Weighted clusters for a compass-type model on the dice lattice, K = (1, 1, 1)

Spins 1/2 with Pauli matrices σ = (X, Y, Z) sit on the infinite dice lattice (the dual of the tiling 3.6.3.6). Its 2D cell has three sites (A, B1, B2), and B2(1,0) is B2 shifted by (1,0) cells. Each cell's six bonds form three symmetry classes:
class 1, K₁ = 1: x-bond A–B1; y-bond A–B2 (making three-site paths)
class 2, K₂ = 1: x-bond A–B2(1,0); y-bond A–B1(1,0) (making three-site paths)
class 3, K₃ = 1: x-bond A–B2(1,−1); y-bond A–B1(0,1) (making three-site paths)
H = Σ K σᵞᵢσᵞⱼ counts each bond once. Here γ is the bond's own axis. Bound the ground-state energy per site, e.

Bounds are rounded outwards (lower ones down, upper ones up). Unless stated otherwise, gaps and percentages come from the printed numbers.

Let k₁, k₂, k₃ be the means of ⟨σᵞσᵞ⟩ over each class. Then e = (2/3)k₁ + (2/3)k₂ + (2/3)k₃. A symmetry that permutes the bonds' axes permutes X, Y and Z with them, by a rotation that includes time reversal if the permutation is odd. A site's half of its bonds splits by axis into anticommuting sums, with norms (1.5, 1.5) at A and (0.5, 1) at B1. Their squares add, so e ≥ −(1/3)√(1.5² + 1.5²) − (2/3)√(0.5² + 1²) ≥ −1.4525.

Any state bounds e from above. These repeat a unit along the given cell vectors, perhaps with commuting or disjoint gates on top, so that interval arithmetic can evaluate them on the infinite lattice.
optimized unit | repeated by | e ≤
three unentangled spins | (1,0) (0,1) | −1.0540
three spins with 6 commuting gates exp(−iθSᶻSᶻ), one a bond, in local axes | (1,0) (0,1) | −1.1153
one 12-site cluster | (2,0) (1,−2) | −1.1030
one 12-site cluster joined by three 4-site gates | (2,0) (1,−2) | −1.1265

For Anderson's cluster bound, spread one cell's total couplings, 2 for k₁, 2 for k₂ and 2 for k₃, over the matching terms in a cluster, to make an operator W. Averaged over its symmetry copies, ⟨W⟩ = 3e in the ground state, so e ≥ λ/3 for its lowest eigenvalue λ. The weights can be tuned, and other terms added with weights that cancel over equivalent places, since neither changes that average. These are four of 34 clusters tried with tuned weights, each the best trade-off of bound and simplicity in its size range, except IV, picked as a weaker contrast:
I, A with four of its six neighbours and one further site: A, B1(1,0), B2(1,0), A(1,0), B1(0,1), B2(1,−1)
II, B1 with its three neighbours and four further sites: B1, A(−1,0), A, A(0,−1), B2(0,−1), B2(1,−1), B2, B1(−1,1)
III, a hexagon with five of its 13 neighbours: A, B2, A(−1,0), B2(0,−1), A(0,−1), B2(1,−1), B1, B1(−1,1), A(−1,1), B1(0,1), B1(−1,0)
IV, a square with six of its ten neighbours and one further site: A, B1, A(−1,0), B2, B1(−1,0), B2(−1,0), A(−2,0), B1(0,1), B2(1,−1), A(0,−1), A(−1,1)

The table has certified lower bounds on e, with the number of free weights in brackets. The gap is from a row's best bound to the best trial state's energy, relative to that energy's magnitude, 1.1265.
cluster | sites | bonds by class | equal weights | tuned weights | added pair terms | added four-site terms | gap | seconds
I | 6 | 2+2+2 | −1.2772 | none free | none free | none free | 13% | <0.1
II | 8 | 3+3+4 | −1.2615 | −1.2417 (7) | −1.2363 (39) | not run | 9.7% | 0.7
III | 11 | 5+4+6 | −1.2654 | −1.2167 (12) | −1.1969 (100) | not run | 6.2% | 44
IV | 11 | 4+6+4 | −1.2752 | −1.2410 (4) | −1.2308 (19) | not run | 9.3% | 3
On III, tuned weights close 35% of the gap from −1.2654 and added pair terms 14%.

Number the sites of III from 1 to 11. Each row's terms share its weight evenly.
for | terms | equal weight | mean in a ground state of that W | tuned weight
k₁ | 1–2 | 0.4 | −0.362 | 0.69
k₁ | 1–7 | 0.4 | −0.682 | 0.74
k₁ | 3–11 | 0.4 | −0.878 | 0.12
k₁ | 4–5 | 0.4 | −0.519 | 0.24
k₁ | 8–9 | 0.4 | −0.754 | 0.21
k₂ | 2–3 | 0.5 | −0.829 | 0.78
k₂ | 3–7 | 0.5 | −0.402 | 0.87
k₂ | 5–6 | 0.5 | −0.781 | 0.17
k₂ | 9–10 | 0.5 | −0.609 | 0.18
k₃ | 1–6 | 1/3 | −0.797 | 0.21
k₃ | 1–10 | 1/3 | −0.534 | 0.24
k₃ | 2–9 | 1/3 | −0.739 | 0.22
k₃ | 3–4 | 1/3 | −0.756 | 0.52
k₃ | 3–8 | 1/3 | −0.315 | 0.55
k₃ | 5–7 | 1/3 | −0.481 | 0.26
Equal weights let k₁ be −0.878 on 3–11 but −0.362 on the equivalent 1–2. Tuning gives these two terms the weights 0.12 and 0.69, and both means become −0.590 in a mixture of the tuned W's lowest states. With these rounded weights, interval Cholesky factorization proves W ≥ −3.6500, so e ≥ −1.2167.

That optimum still tells apart operators that the lattice makes equivalent. Added terms equalize the sets (a) and (b) in turn, each the best of up to four tried, using six of the 88 further free weights.
set | added terms | mean just before its turn | weight
(a) | Y₂Y₆ | 0.441 | −0.08
(a) | X₇X₁₀ | −0.110 | −0.07
(a) | X₈X₁₁ | 0.585 | 0.15
(b) | X₂X₈ | 0.457 | −0.17
(b) | Y₂Y₁₀ | 0.521 | −0.04
(b) | Y₄Y₇ | 0.476 | −0.02
(b) | X₄X₁₁ | 0.689 | 0.27
(b) | X₆X₇ | 0.507 | −0.04
The 15 earlier weights are now 0.55, 0.59, 0.57, 0.08, 0.21, 0.74, 1.02, 0.12, 0.12, 0.17, 0.18, 0.12, 0.65, 0.71, 0.17. With this rounding, W ≥ −3.6013, so e ≥ −1.2005, a gain of 0.0162. With unrounded weights, the two steps bring 39% and 61% of the gain. The table's −1.1969 comes from a separate certificate, with all 100 free weights tuned to seven decimals.

The best lower bound is the table's entry for III with added pair terms, whose certificate isn't printed. So −1.1969 ≤ e ≤ −1.1265, which is 0.0725 to 0.1429 below the unentangled state's −1.0540. Diagonalizing 12 sites with periods (2,0) (1,−2) gives an uncertified −1.1520.
uncertified mean | optimum of cluster III | best trial state | difference × coefficient in e
k₁ | −0.5768 | −0.5248 | 0.0347
k₂ | −0.6197 | −0.5842 | 0.0237
k₃ | −0.5988 | −0.5807 | 0.0121
The last column adds up to 0.0705, which differs from cluster III's gap of 0.0704 owing to rounding.

Retuning cluster III, without added terms, at other values of K₂ gives these bounds, beside its uncertified means:
K₂ | e ≥ | k₁ | k₂ | k₃
0.25 | −0.9295 | −0.63 | −0.49 | −0.64
0.5 | −1.0169 | −0.62 | −0.56 | −0.63
0.75 | −1.1138 | −0.60 | −0.60 | −0.62
1.25 | −1.3233 | −0.58 | −0.65 | −0.60
1.5 | −1.4324 | −0.57 | −0.66 | −0.59
2 | −1.6555 | −0.55 | −0.68 | −0.58
Used as a trial state at another K₂, the original ground state has energy e + ((2/3)k₂)(K₂ − 1), which can't be below that row's bound. Since e ≤ −1.1265, K₂ = 2 gives k₂ ≥ (−1.6555 + 1.1265)/(2/3) ≥ −0.794 and K₂ = 0.25 gives k₂ ≤ (−0.9295 + 1.1265)/(−0.5) ≤ −0.394.